Entropy of the two-species Widom–Rowlinson gas on the square lattice

The infinite square lattice has a site at each integer (x,y). Bonds join sites that differ by (1,0) or (0,1). Each site is empty (0, with n = 0) or holds a particle a or b (n = 1). cᵢⱼ is 1 for two particles of different species and otherwise 0. The Boltzmann weight has a factor (1 − cᵢⱼ) for each bond. Z sums these weights on a box of N sites with free boundaries. Bound p = lim (ln Z)/N, the entropy per site.

Bounds are rounded outwards (lower ones down, upper ones up). Gaps and percentages come from the printed numbers.

Give the states 0, a, b independent probabilities (1/2, 1/2, 0) on every site, which breaks no exclusion. No state has an entropy above p, so p ≥ 0.6931.

Order the sites by y, then x, and write the weight as a product of one factor W per site, which depends on that site and on a few earlier ones, its shield. Summing over the last site turns its W into a number R(shield), and so on backwards, so each site multiplies Z by between min R and max R. Moving a positive factor from some sites in one W to their translates in another leaves p unchanged, and can make R more even. Site 0 is the origin, and its shield is the first k of 1, 2, … = (−1,0), (0,−1), (1,−1), (2,−1), (3,−1), (−2,0), (4,−1), (−3,0), (5,−1), (−4,0). Shield states are listed up to permuting the species. States that break an exclusion within the shield cannot occur, and are left out.

With nothing moved, only the sites that interact with site 0 matter.
W = (1 − c₀₁)(1 − c₀₂), so R(00) = 3, R(0a) = R(a0) = R(aa) = 2, R(ab) = 1.
Hence 1 ≤ e^p ≤ 3, and 0.000 ≤ p ≤ 1.099.

At k = 2, move factors from 1 to 0 and 2 to 0.
W = (1 − c₀₁)(1 − c₀₂) · (5/7)^(2n₀ − n₁ − n₂), so R(00) = 1 + 2×25/49 = 99/49, R(0a) = R(a0) = 7/5 + 5/7 = 74/35, R(aa) = 49/25 + 1 = 74/25, R(ab) = 49/25.
Hence 49/25 ≤ e^p ≤ 74/25, and 0.672 ≤ p ≤ 1.086.

At k = 3, move factors from 1 to 0; 2 to 0 and 1,2 to 0,3.
With the exclusion already obeyed on 2–3, W = (1 − c₀₁)(1 − c₀₂) · (3/4)^(2n₀ − n₀n₃ − n₁ + n₁n₂ − n₂) · (2/3)^(c₀₃ − c₁₂), so R(000) = 1 + 2×9/16 = 17/8, R(00a) = 1 + 3/4 + 1/2 = 9/4, R(0a0) = R(a00) = R(aa0) = 4/3 + 3/4 = 25/12, R(0aa) = R(a0a) = R(aaa) = 4/3 + 1 = 7/3, R(a0b) = R(ab0) = R(abb) = 4/3 + 2/3 = 2.
Hence 2 ≤ e^p ≤ 7/3, and 0.693 ≤ p ≤ 0.848.

Next, arbitrary moved factors are optimized for each side separately, the lower one by a local search. The upper bound is then the Markov entropy decomposition, which replaces the entropy per site by that of a site given its shield. Gaps are relative to Δ ≈ 0.767, the midpoint of the best bounds.
k | shield states | p ≥ | p ≤ | gap/Δ | time
2 | 5 | 0.711 | 0.882 | 22% | 0.2 s
3 | 11 | 0.740 | 0.791 | 6.6% | 0.2 s
4 | 26 | 0.753 | 0.780 | 3.5% | 0.3 s
5 | 62 | 0.756 | 0.778 | 2.9% | 0.3 s
6 | 144 | 0.7621 | 0.7716 | 1.2% | 0.5 s
7 | 347 | 0.7631 | 0.7707 | 0.99% | 0.9 s
8 | 842 | 0.7651 | 0.7690 | 0.51% | 3 s
9 | 2,032 | 0.7656 | 0.7686 | 0.39% | 13 s
10 | 4,900 | 0.7662 | 0.7680 | 0.23% | 20 s

Adding (1,−1) at k = 3 divides the gap by 3.4, while adding (3,−1) at k = 5 removes 19% of it. The Bethe approximation, 0.7558, lies 1.4% of Δ below the best lower bound. At k = 7, the upper bound is 1.099 with nothing moved, 0.8814 with one-site factors, 0.7796 with pairs, 0.7713 with triples and 0.7707 with four-site factors, as with all factors.

The local distribution that attains the k = 10 upper bound has, uncertified, ⟨nᵢ⟩ = 0.431, against 0.500 in the product state. With an added weight w^(nᵢ) for each site, the bounds on p are these.
w | product state ≥ | k = 7 ≥ | k = 7 ≤
4/5 | 0.587 | 0.6737 | 0.6780
7/8 | 0.628 | 0.7087 | 0.7141
10/11 | 0.646 | 0.7240 | 0.7300
1 | 0.693 | 0.7631 | 0.7707
11/10 | 0.741 | 0.8036 | 0.8133
8/7 | 0.761 | 0.820 | 0.831
5/4 | 0.810 | 0.860 | 0.874